A dilute three-dimensional Bose gas with a hard core and two repulsive steps

Spinless bosons fill space, with ħ = mass = 1 and a pair potential v(r) that is infinite for r < 0.2, 25 up to r = 0.9, 9 up to r = 1 and 0 beyond. We bound the ground-state energy per particle, e, in the thermodynamic limit, at the densities n = 0.0002, n = 10⁻⁸, n = 5×10⁻¹² and n = 2×10⁻²⁰.

Bounds on e are rounded outwards (lower ones down, upper ones up), and the gaps between them come from the printed numbers. Each k² is rounded down.

Solve ∇²f = vf outwards, with sinh(κr)/r and cosh(κr)/r, κ = √v: κ = 5 gives f′/f = 3.898 at r = 0.9 and κ = 3 gives f′/f = 2.958 at r = 1. Matching 1 − a/r gives the scattering length a = 2.958/3.958 = 0.7473. Energies marked * are in units of the dilute limit, 2πna.

Dyson's lemma. If −∇²f + vf = k²f has f > 0 and f′ ≥ 0 up to R, then integrating along rays in the other particles' Voronoi cells gives H ≥ k²X/2, where X counts the particles with a neighbour within R. The others form a packing, so their share is at most √2/(nR³) (Hales), and e ≥ k²(1 − share)/2.

From above, take such an f with f′(b) just above 0, scaled to 1 from b on. Its product over pairs has e = (n/2)∫g(v − ½∇²ln f) (Jackson–Feenberg). The bracket is nonnegative, and as f ≤ 1 the pair distribution obeys g ≤ f²/(1 − h)², with h = n∫(1 − f²). So e ≤ e₂/(1 − h)², where e₂ = (n/2)∫(f′² + vf²).

Quantity | n = 0.0002 | n = 10⁻⁸ | n = 5×10⁻¹² | n = 2×10⁻²⁰
na³ | 0.0000835 | 4.17×10⁻⁹ | 2.09×10⁻¹² | 8.35×10⁻²¹
R | 24 | 640 | 8800 | 5.5×10⁶
k² | 0.000171 | 8.57×10⁻⁹ | 3.29×10⁻¹² | 1.34×10⁻²⁰
packed share | 0.512 | 0.539 | 0.415 | 0.425
e* ≥ | 0.0444 | 0.0420 | 0.0409 | 0.0410
b | 8 | 200 | 3000 | 2×10⁶
h | 0.02525 | 0.000753 | 0.0000846 | 1.50×10⁻⁷
e₂* | 1.12391 | 1.0045 | 1.0003 | 1.0000
e* ≤ | 1.1829 | 1.0061 | 1.0005 | 1.0001

Cells (Lieb–Yngvason). In Neumann cells of side ℓ, keep a share η of the kinetic energy, with gap Δ = ηπ²/(2ℓ²), and turn the rest into UX, with U = (1 − η)k²/2. In the constant state |0⟩ of p particles, let q be the chance that a pair is within R, and q₀ ≤ 1 its value without walls. Then ⟨X⟩ ≥ x = p(q/q₀)(1 − (1 − q₀)^(p−1)), and counting pairs gives ⟨X²⟩/⟨X⟩ ≤ w = min(p, p(p − 1)q[2 + (p − 2)(4q₀ + (p − 3)q)]/x). Since X ≥ X|0⟩⟨0|X/⟨X⟩, the cell's energy Eₚ is at least the smaller root of E² − (Δ + Uw)E + ΔUx, and E₁ = 0. If Eₚ ≥ μp − c up to a p at which Eₚ ≥ μp, superadditivity extends that to all p, and e ≥ μ − c/(nℓ³). The tables show a few p, and their x, w and Eₚ* use unrounded inputs.

n = 0.0002: ℓ = 22, R = 9, k² = 0.00359 and η = 0.45 give Δ* = 4.89, U* = 1.05 and q = 0.1723. Take μ* = 0.2609.
p | 2 | 4 | 6
x | 0.3447 | 1.532 | 2.940
w | 2.000 | 4.000 | 6.000
Eₚ* | 0.2632 | 0.9686 | 1.569
Eₚ* − μ*p | −0.2586 | −0.075 | 0.0036
The worst of all p ≤ 6 is p = 1, so e* ≥ 0.2609 − 0.2609/2.1296, which certifies 0.138.

n = 10⁻⁸: ℓ = 790, R = 170, k² = 4.59×10⁻⁷ and η = 0.22 give Δ* = 37.0, U* = 3.81 and q = 0.03236. Take μ* = 0.6921.
p | 2 | 4 | 9 | 13
x | 0.06471 | 0.3723 | 2.016 | 4.036
w | 2.000 | 2.502 | 5.231 | 9.250
Eₚ* | 0.2055 | 1.157 | 5.534 | 9.004
Eₚ* − μ*p | −1.1787 | −1.6114 | −0.6949 | 0.0067
The worst of all p ≤ 13 is p = 4, so e* ≥ 0.6921 − 1.6114/4.93039, which certifies 0.365.

n = 5×10⁻¹²: ℓ = 14000, R = 1800, k² = 3.84×10⁻¹⁰ and η = 0.13 give Δ* = 139, U* = 7.12 and q = 0.007670. Take μ* = 1.154.
p | 2 | 7 | 14 | 27 | 40
x | 0.01534 | 0.3151 | 1.324 | 4.826 | 10.15
w | 2.000 | 2.384 | 3.627 | 8.360 | 16.67
Eₚ* | 0.09910 | 2.025 | 8.372 | 28.01 | 47.90
Eₚ* − μ*p | −2.2089 | −6.053 | −7.784 | −3.148 | 1.74
The worst of all p ≤ 40 is p = 14, so e* ≥ 1.154 − 7.784/13.72, which certifies 0.586.

n = 2×10⁻²⁰: ℓ = 1.9×10⁷, R = 640000, k² = 8.55×10⁻¹⁸ and η = 0.026 give Δ* = 3780, U* = 44.3 and q = 0.0001541. Take μ* = 1.757.
p | 2 | 67 | 135 | 348 | 560
x | 0.0003082 | 0.6779 | 2.758 | 18.10 | 46.15
w | 2.000 | 2.697 | 4.842 | 21.19 | 52.53
Eₚ* | 0.01335 | 29.36 | 119.3 | 767.7 | 1792
Eₚ* − μ*p | −3.50065 | −88.359 | −117.895 | 156.264 | 808.08
The worst of all p ≤ 560 is p = 135, so e* ≥ 1.757 − 117.895/137.18, which certifies 0.897.

Result | n = 0.0002 | n = 10⁻⁸ | n = 5×10⁻¹² | n = 2×10⁻²⁰
e* ≥, cells reoptimized for Temple's Ux(Δ − Uw)/(Δ − Ux) | 0.105 | 0.325 | 0.572 | 0.896
best gap/upper bound | 88% | 64% | 41% | 10%